Two spinless fermions in a triple well, in one dimension

Two spinless fermions (ħ = m = 1) move in the continuum on the whole line, in the potential v(x) = −2/cosh²(x + 2) − 2/cosh²(x) − 2/cosh²(x − 2). They have the Rydberg-dressed repulsion w(r) = 0.5/[1 + r⁶]. E is the lowest level, and E′ the second level.

Bounds, including those on v and orbital energies, are rounded outwards (lower ones down, upper ones up). Gaps come from the printed numbers.

Cutting the line at ±9 with Neumann conditions can only lower E, and v ≥ −0.001 outside. With one or two particles out there, their repulsion dropped and the rest bounded as below, the energy is at least −1.860 − 0.001 = −1.861 or −2 × 0.001 = −0.002. So a lower bound for |x| < 9 holds on the whole line, up to −1.861.

Inside the cuts, orbitals 1 to 4 have energies of at least −1.8597, −1.4967, −1.0638, −0.3366. Dropping w gives E ≥ −1.8597 − 1.4967 = −3.3564.

A preliminary trial state gives E ≤ −3.32. Bazley's inequality w ≥ P[P(w + c)⁻¹P]⁻¹P − c holds for any projection P and shift c > 0. If P keeps the orbital products with energy under the cutoff −3.32 + c, all others stay at or above −3.32, and a finite matrix gives the bound. For the orbitals (1,2) alone, ⟨w⟩ ≈ 0.141 − 0.104 ≈ 0.037 would become 1/1.373 − 0.7 ≈ 0.028 at c = 0.7. The cutoff −2.62 keeps (1,2) and (1,3), where 1/(w + 0.7) ≈ [[1.373, 0], [0, 1.348]]. From unrounded entries and orbital energies, H becomes [[−3.3282, 0], [0, −2.8818]], which gives −3.329. The best trial state's main configurations in the first eight orbitals have these uncertified weights.
orbitals | energy | in that matrix's lowest state | in the best trial state
(1,2) | −1.8597 − 1.4967 = −3.3564 | 1.0000 | 0.9971
(2,3) | −1.4967 − 1.0638 = −2.5605 | left out | 0.0021
(3,4) | −1.0638 − 0.3366 = −1.4004 | left out | 0.0004
(1,4) | −1.8597 − 0.3366 = −2.1963 | left out | 0.0002
all others | – | under 0.0005 | 0.0002

Rayleigh–Ritz with walls at ±9 gives upper bounds, and gaps are relative to w's effect, 0.0330.
c | cutoff | Neumann states | lower | upper | gap | time
0.7 | −2.62 | 2 | −3.3282 | −3.3194 | 27% | 20 ms
1.5 | −1.82 | 7 | −3.3252 | −3.3216 | 11% | 20 ms
3 | −0.32 | 28 | −3.3239 | −3.3227 | 3.6% | 30 ms
5 | 1.68 | 79 | −3.32355 | −3.32320 | 1.1% | 30 ms
10 | 6.68 | 208 | −3.323447 | −3.323416 | 0.094% | 60 ms
30 | 26.68 | 729 | −3.3234380 | −3.3234346 | 0.010% | 0.56 s
So −3.3234380 ≤ E ≤ −3.3234346. Removing one particle leaves one particle in [−1.85965, −1.85964], costing 1.4637846 to 1.4637980.

The same method encloses the other states.
state | bound without w (inside the cuts) | main orbitals and weight | lower | upper | minus E
second level | −2.9235 | (1,3), over 99% | −2.8743434 | −2.8743389 | [0.4490912, 0.4490991]
third level | −2.5605 | (2,3), over 99% | −2.5128118 | −2.5128071 | [0.8106228, 0.8106309]

Other repulsions give:
w | E | E′ − E
0.05/[1 + r⁶] | [−3.35270, −3.35269] | [0.43458, 0.43460]
0.125/[1 + r⁶] | [−3.34740, −3.34739] | [0.43708, 0.43710]
0.25/[1 + r⁶] | [−3.33896, −3.33894] | [0.44116, 0.44120]
0.75/[1 + r⁶] | [−3.30953, −3.30951] | [0.45661, 0.45666]